Ground state of 5 logarithmic charges on the real line beside 1 fixed charge

5 classical unit charges move on the real line, with the pair energy −ln|x − x′|. Each also has the energy U(x) = x²/2 − 3x − ln|x|, from a displaced harmonic trap and a charge 1 fixed at 0. Find the lowest energy E₀, and how many charges lie on each side of 0.

Bounds, including the cost of any other n, are rounded outwards (lower ones down, upper ones up). Gaps come from the printed bounds.

With the order fixed, and the number n of charges left of 0, every term is convex, so the energy lies above its tangent plane and a stationary point is that sector's minimum. Following Stieltjes, let y = Π(x − x_i). The force on x_i from the other mobile charges is y″/(2y′), and must equal U′ = x − 3 − 1/x. So xy″ + (−2x² + 6x + 2)y′ vanishes at all 5 zeros of y, and is a multiple of y. The leading power fixes the factor as −10x + λ, with λ still free.

Moving −10xy to the left leaves a tridiagonal eigenvalue problem for λ:
1 ↦ 10x
x ↦ 8x² + 6x + 2
x² ↦ 6x³ + 12x² + 6x
x³ ↦ 4x⁴ + 18x³ + 12x²
x⁴ ↦ 2x⁵ + 24x⁴ + 20x³
x⁵ ↦ 30x⁵ + 30x⁴
The leading minors of λ minus this matrix, by the three-term recursion, are
λ
λ² − 6λ − 20
λ³ − 18λ² + 4λ + 240
λ⁴ − 36λ³ + 256λ² + 600λ − 2880
λ⁵ − 60λ⁴ + 1040λ³ − 4104λ² − 17600λ + 49920
λ⁶ − 90λ⁵ + 2780λ⁴ − 33144λ³ + 90160λ² + 541920λ − 1324800

The last has 6 real roots. Each gives a y with a different n, as isolating its zeros in interval arithmetic shows, so every sector is covered. Σx and E use the unrounded zeros.
λ | Σx | zeros | n | E, at least
−3.619 | 16.809 | 1.478, 2.44, 3.342, 4.26, 5.289 | 0 | −28.414101
2.18 | 13.91 | −0.428, 2.069, 3.083, 4.059, 5.127 | 1 | −25.3677
9.391 | 10.305 | −0.784, −0.234, 2.659, 3.763, 4.9 | 2 | −19.1624
17.746 | 6.127 | −1.094, −0.51, −0.153, 3.302, 4.583 | 3 | −9.5435
27.067 | 1.466 | −1.373, −0.776, −0.368, −0.111, 4.094 | 4 | 3.7525
37.234 | −3.617 | −1.629, −1.027, −0.594, −0.283, −0.085 | 5 | 21.0587
Each sector attains its E, so −28.414101 ≤ E₀ ≤ −28.414100, with n = 0. Any other n costs at least 3.0 more. For n = 0, y ≈ x⁵ − 16.81x⁴ + 108.6x³ − 335.1x² + 491.4x − 271.6.

Cluster bounds, for comparison. Averaging over all subsets of m charges, E is 20/(m(m − 1)) times the mean energy of a subset in the weaker field tU, with t = (m − 1)/4. The same equation gives a subset's minimum. The last column is the gap per pair, relative to the unit coupling.
m | t | best positions | minimum | factor | lower bound | gap
2 | 1/4 | 2.01, 4.7 | −3.317203 | 10 | −33.173 | 48%
3 | 1/2 | 1.728, 3.341, 5.009 | −9.16752 | 10/3 | −30.559 | 21%
4 | 3/4 | 1.577, 2.769, 3.921, 5.178 | −17.54539 | 5/3 | −29.243 | 8.3%